Three-index conditions on a few orbitals: doublet LiSi, (5e, 8o)

The bond length is set to 2.58 Å. H is the Coulomb Hamiltonian of 5 electrons in the 8 natural orbitals of a ²B₁ CASSCF/cc-pVDZ solution, with 6 inner orbitals (4 a₁, 1 b₁, 1 b₂) kept full. This finite model is defined by its integrals in double precision, and its lower bounds say nothing about the continuum.

Orbitals (C2v labels; main atomic weights; outer means beyond the valence shells):
1 (a₁): σ; Si 3s 84%, Li 2s 11%
2 (a₁): σ; Si 3p 71%, Li 2s 16%
3 (b₁), 4 (b₂): Si 3pπ
5 (a₁): σ*; Li 2s 57%, Si 3p 24%, non-valence 14%
6 (b₂), 7 (b₁): outer Si dπ
8 (a₁): outer Si d

The determinant Φ with occupations |22100000⟩ and unpaired spins up lies at −296.2869 hartree. E is H's lowest doublet eigenvalue, in millihartree (mEh) from there, and −E will be called the correlation energy. On which orbitals must T1 and T2′ be imposed to mend the DQG lower bound?

Energy bounds are rounded outwards (lower ones down, upper ones up). The gaps and percentages that follow come from the printed numbers.

⟨H⟩ is linear in the one- and two-electron density matrices (the moments), so its minimum under conditions that every state obeys is a lower bound, here certified in interval arithmetic. The minimizing moments are called the optimum. With annihilators a, occupations n = a†a and their total N, ⟨B†B⟩ ≥ 0 for any linear combination B of monomials aa (D), a†a† (Q) or a†a (G). For aaa (T1) or a†aa (T2), the three-electron terms cancel in ⟨B†B + BB†⟩ ≥ 0. T2′ is ⟨B†B + CC†⟩ ≥ 0, where C is of type a†aa and B adds single annihilators to it. With S_z = S = 1/2, the sum rules are ⟨X(N↑ − 3)⟩ = ⟨X(N↓ − 2)⟩ = ⟨XS₊⟩ = 0 for X = 1 or a†a.

Full CI (252 ²B₁ functions) gives a state Ψ with the leading weights |22100000⟩ 0.914, |20120000⟩ 0.013, |20102000⟩ 0.013, |11110100⟩ 0.012, |02120000⟩ 0.010, |11200010⟩ 0.0048 and occupations 1.938, 1.900, 0.998, 0.065, 0.042, 0.021, 0.020, 0.016. Ψ proves E ≤ −62.724 and is numerically exact, so a lower bound's gap to that is its own slack. DQG gives E ≥ −75.42 in 0.6 s, a gap of 12.696 mEh, or 20% of the correlation energy.

Restricted to k orbitals, T1 and T2′ are matrices with one row for each operator, or C(2k,3) + 2k C(2k,2) + 2k rows. The DQG optimum, with (uncertified) occupations 1.917, 1.831, 0.997, 0.127, 0.051, 0.028, 0.028, 0.021, violates them by over 10⁻⁵ on 7 of the 28 pairs, 42 of the 56 triples and 67 of the 70 quadruples of orbitals. An eigenvalue is the least value of a condition's mean square over B with coefficients of norm 1. Each line below adds the conditions on one of the most violated sets to DQG, or on all sets of a size at once, as separate matrices.
orbitals | rows | lowest eigenvalue | E ≥ | DQG gap closed
{1,2} | 32 | −0.0093 | −75.29 | 1.0%
{4,6} | 32 | −0.0029 | −75.32 | 0.8%
{1,2,8} | 116 | −0.011 | −75.10 | 2.5%
{1,2,5} | 116 | −0.010 | −75.19 | 1.8%
{1,2,6} | 116 | −0.0097 | −75.22 | 1.6%
{1,2,3,4} | 288 | −0.012 | −75.07 | 2.8%
{1,2,5,8} | 288 | −0.012 | −74.48 | 7.4%
{1,2,6,8} | 288 | −0.011 | −74.95 | 3.7%
{1,2,3,7} | 288 | −0.011 | −74.84 | 4.6%
all pairs | 896 | – | −75.17 | 2.0%
all triples | 6496 | – | −74.73 | 5.4%

Now grow the best of those quadruples, 1, 2 [σ], 5 [σ*] and 8 [outer Si d], by adding each time the orbital that exposes the lowest eigenvalue. The DQG optimum violates T1 on the set. Take B₁ = a₈↑a₂↑a₁↑ and B₂ = a₅↑a₂↑a₁↑ (braces are anticommutators).
rounded mean of | Ψ | DQG
{B₁†, B₁} = n₁↑n₂↑n₈↑ + (1−n₁↑)(1−n₂↑)(1−n₈↑) = 1 − n₁↑ − n₂↑ − n₈↑ + n₁↑n₂↑ + n₁↑n₈↑ + n₂↑n₈↑ | 0.00568 | 0.00414
{B₂†, B₂} = n₁↑n₂↑n₅↑ + (1−n₁↑)(1−n₂↑)(1−n₅↑) | 0.00225 | 0.00004
{B₁†, B₂} = [n₁↑n₂↑ − (1−n₁↑)(1−n₂↑)]a†₈↑a₅↑ = −(1 − n₁↑ − n₂↑)a†₈↑a₅↑ | 0.00044 | −0.00101
In the last column the cross term's size exceeds the Cauchy–Schwarz limit √(0.00414×0.00004) = 0.00041. For B = B₁ + 3B₂, ⟨B†B + BB†⟩ = 0.00414 + 9×0.00004 − 6×0.00101 = −0.00156, against 0.02857 in Ψ.
The DQG optimum violates T2′ on the set. For B = a†₁↓a₂↑a₁↑, {B†, B} = n₁↑(1−n₁↓)n₂↑ + (1−n₁↑)n₁↓(1−n₂↑) = n₁↓ − n₁↑n₁↓ + n₁↑n₂↑ − n₁↓n₂↑ has the mean 0.007 in Ψ, but −0.009 in that optimum. With 288 rows on {1,2,5,8} (1.1 s), E ≥ −74.48: 7.4% of the DQG gap is closed.

Adding orbital 3, 4, 6 or 7 would expose an eigenvalue of −0.014, −0.0041, −0.0033 or −0.0026, so 3 [Si 3pπ] is next. The previous optimum violates T1 on the enlarged set. For B = a₃↓a₃↑a₂↓, {B†, B} = n₂↓n₃↑n₃↓ + (1−n₂↓)(1−n₃↑)(1−n₃↓) = 1 − n₂↓ − n₃↑ − n₃↓ + n₂↓n₃↑ + n₂↓n₃↓ + n₃↑n₃↓ has the mean 0.007 in Ψ, but −0.006 in that optimum.
The previous optimum violates T2′ on the enlarged set. For B = a†₁↑a₃↑a₂↓, {B†, B} = (1−n₁↑)n₂↓n₃↑ + n₁↑(1−n₂↓)(1−n₃↑) = n₁↑ − n₁↑n₂↓ − n₁↑n₃↑ + n₂↓n₃↑ has the mean 0.021 in Ψ, but −0.002 in that optimum. With 580 rows on {1,2,3,5,8} (1.7 s), E ≥ −73.46: 15% of the DQG gap is closed.

Adding orbital 4, 6 or 7 would expose an eigenvalue of −0.0099, −0.0033 or −0.012, so 7 [outer Si dπ] is next. The previous optimum violates T1 on the enlarged set. For B = a₇↑a₃↑a₂↑, {B†, B} = n₂↑n₃↑n₇↑ + (1−n₂↑)(1−n₃↑)(1−n₇↑) = 1 − n₂↑ − n₃↑ − n₇↑ + n₂↑n₃↑ + n₂↑n₇↑ + n₃↑n₇↑ has the mean 0.0016 in Ψ, but −0.0017 in that optimum.
The previous optimum violates T2′ on the enlarged set. Take B₁ = a†₃↓a₇↑a₁↑ and B₂ = a†₁↓a₂↑a₁↑.
rounded mean of | Ψ | optimum
{B₁†, B₁} = n₁↑(1−n₃↓)n₇↑ + (1−n₁↑)n₃↓(1−n₇↑) = n₃↓ − n₁↑n₃↓ + n₁↑n₇↑ − n₃↓n₇↑ | 0.0088 | 0.0077
{B₂†, B₂} = n₁↑(1−n₁↓)n₂↑ + (1−n₁↑)n₁↓(1−n₂↑) | 0.0071 | 0.0028
{B₁†, B₂} = [n₁↑ + (1−n₁↑)]a†₁↓a†₇↑a₃↓a₂↑ = a†₁↓a†₇↑a₃↓a₂↑ | 0.0044 | 0.0068
In the last column the cross term's size exceeds the Cauchy–Schwarz limit √(0.0077×0.0028) = 0.0046. For B = B₁ − B₂, ⟨B†B + BB†⟩ = 0.0077 + 0.0028 − 2×0.0068 = −0.0031, against 0.0071 in Ψ. With 1,024 rows on {1,2,3,5,7,8} (3.4 s), E ≥ −69.34: 48% of the DQG gap is closed.

Adding orbital 4 or 6 would expose an eigenvalue of −0.0097 or −0.0037, so 4 [Si 3pπ] is next. With 1,652 rows on {1,2,3,4,5,7,8} (4.2 s), E ≥ −67.59: 62% of the DQG gap is closed.

Orbital 6 [outer Si dπ] comes last. With 2,496 rows on {1,2,3,4,5,6,7,8} (9.7 s), E ≥ −63.121: 97% of the DQG gap is closed, and 0.397 mEh (0.63% of the correlation energy) is left.

So 7 of the 8 orbitals, with 66% of the rows, bring 64% of what all 8 gain.